Charge transfer with three strictly correlated electrons on 9 sites of a square lattice

A finite lattice model has three electrons, at most one per site. The sites are A (0,0), B (1,0), C (2,0), D (0,1), E (1,1), F (2,1), G (1,2), H (2,2), J (1,3):

  A B C
  D E F
    G H
    J

The softened Coulomb pair energy 120/√(r² + 2) is rounded to w = 69, 60, 49, 45, 38, 36, 35 at squared distances r² = 1, 2, 4, 5, 8, 9, 10. For 0 ≤ x ≤ 0.7 the mean occupations are ρ = A 0.3, B 0.7 − x, C 0.2, D 0.6, E 0.4, F 0.2, G 0.2, H 0.4, J x. A plan is a mixture of configurations (lists of occupied sites) with these means, and V(x) is the least mean repulsion of any plan.

The pair energies are
   B  C  D  E  F  G  H  J
A 69 49 69 60 45 45 38 35
B    69 60 69 60 49 45 36
C       45 60 69 45 49 35
D          69 49 60 45 45
E             69 69 60 49
F                60 69 45
G                   69 69
H                      60

Lower bounds. For a potential u on the sites, let c be the least of repulsion minus summed u over the 84 configurations. Averaging over a plan gives V(x) ≥ c + Σ u_i ρ_i(x), a line of slope u_J − u_B. Each u below is optimal at the stated x, and a configuration that attains c is in brackets.
1. At x = 0, u = (39, 53, 29, 44, 63, 34, 33, 15, 0) has c = 163 − 125 = 38 (ABG) and Σuρ = 125.6 − 53x, so V ≥ 163.6 − 53x.
2. At x = 0.7, u = (0, 10, 0, 19, 38, 14, 35, 25, 14) has c = 144 − 52 = 92 (AEJ) and Σuρ = 53.4 + 4x, so V ≥ 145.4 + 4x.
3. Lines 1 and 2 cross at x ≈ 0.32, where u = (16, 26, 15, 30, 48, 29, 25, 14, 0) has c = 158 − 78 = 80 (AEH) and Σuρ = 79.6 − 26x, so V ≥ 159.6 − 26x.
4. Lines 1 and 3 cross at x ≈ 0.15, where u = (28, 38, 19, 39, 54, 30, 30, 11, 0) has c = 139 − 77 = 62 (ACG) and Σuρ = 100.2 − 38x, so V ≥ 162.2 − 38x.
5. Lines 2 and 3 cross at x ≈ 0.47, where u = (1, 11, 0, 17, 35, 14, 29, 18, 4) has c = 158 − 54 = 104 (AEH) and Σuρ = 48 − 7x, so V ≥ 152 − 7x.
6. Lines 1 and 4 cross at x ≈ 0.09, where u = (38, 51, 27, 44, 62, 33, 33, 14, 0) has c = 163 − 122 = 41 (ABG) and Σuρ = 122.5 − 51x, so V ≥ 163.5 − 51x.
7. Lines 3 and 4 cross at x ≈ 0.22, where u = (18, 28, 17, 31, 49, 30, 25, 14, 0) has c = 174 − 97 = 77 (AEF) and Σuρ = 83.2 − 28x, so V ≥ 160.2 − 28x.

Upper bounds. At both ends, and wherever the highest line changes, a plan attains it:
x = 0: 0.4 BDH + 0.1 ACE + 0.1 ACG + 0.1 AEF + 0.1 BDE + 0.1 BDF + 0.1 BEG costs 0.4·150 + 0.1·169 + 0.1·139 + 0.1·174 + 0.1·198 + 0.1·169 + 0.1·187 = 163.6.
Lines 1 and 6, x = 0.1/2 = 0.05: 0.4 BDH + 0.15 ACG + 0.15 AEF + 0.1 BDE + 0.05 BDF + 0.05 BEG + 0.05 BEJ + 0.05 CDE costs 0.4·150 + 0.15·139 + 0.15·174 + 0.1·198 + 0.05·169 + 0.05·187 + 0.05·154 + 0.05·174 = 160.95.
Lines 6 and 4, x = 1.3/13 = 0.1: 0.4 BDH + 0.2 AEF + 0.1 ACG + 0.1 BDG + 0.1 BEJ + 0.1 CDE costs 0.4·150 + 0.2·174 + 0.1·139 + 0.1·169 + 0.1·154 + 0.1·174 = 158.4.
Lines 4 and 7, x = 2/10 = 0.2: 0.4 BDH + 0.2 AEF + 0.2 CDG + 0.1 AEJ + 0.1 BEJ costs 0.4·150 + 0.2·174 + 0.2·150 + 0.1·144 + 0.1·154 = 154.6.
Lines 7 and 3, x = 0.6/2 = 0.3: 0.3 BDH + 0.2 CDG + 0.1 AEH + 0.1 AEJ + 0.1 AFJ + 0.1 BEJ + 0.1 DEF costs 0.3·150 + 0.2·150 + 0.1·158 + 0.1·144 + 0.1·125 + 0.1·154 + 0.1·187 = 151.8.
Lines 3 and 5, x = 7.6/19 = 0.4: 0.2 AEH + 0.2 BDH + 0.2 CDG + 0.2 DFJ + 0.1 AEJ + 0.1 BEJ costs 0.2·158 + 0.2·150 + 0.2·150 + 0.2·139 + 0.1·144 + 0.1·154 = 149.2.
Lines 5 and 2, x = 6.6/11 = 0.6: 0.2 AGH + 0.2 CDJ + 0.2 DEH + 0.2 DFJ + 0.1 AEJ + 0.1 BEJ costs 0.2·152 + 0.2·125 + 0.2·174 + 0.2·139 + 0.1·144 + 0.1·154 = 147.8.
x = 0.7: 0.2 AGH + 0.2 CDJ + 0.2 DFJ + 0.1 AEJ + 0.1 DEH + 0.1 DEJ + 0.1 EHJ costs 0.2·152 + 0.2·125 + 0.2·139 + 0.1·144 + 0.1·174 + 0.1·163 + 0.1·169 = 148.2.
Mixing neighbouring plans attains it in between, so V is exact throughout. Its greatest sag below its end-to-end chord is 5.6, and relative to that the largest gap was 83% with 2 lines, 25% with 3 or 4 and 3.0% with 5 or 6.

At a kink two potentials are optimal, so their difference stops a combination of counts n from fluctuating:
x | slope | in every optimal plan
0.05 | −53 → −51 | n(DGJ) − n(BC) = 0
0.1 | −51 → −38 | 3n(J) − 2n(D) − 5n(CE) − 7n(A) − 10n(B) = −12, and also n(ADJ) = 1
0.2 | −38 → −28 | 13n(H) + 10n(FJ) + 8n(C) + 5n(EG) + 2n(D) = 15, and also n(ABC) = 1
0.3 | −28 → −26 | 2n(GHJ) + n(DEF) = 3
0.4 | −26 → −7 | 19n(GHJ) + 2n(DE) = 21
0.6 | −7 → 4 | 11n(J) + 8n(H) + 7n(G) + 4n(E) + 3n(D) + n(CF) = 15, and also n(HJ) = 1
For any bias b between −26 and −7, V(x) − bx is least at x = 0.4.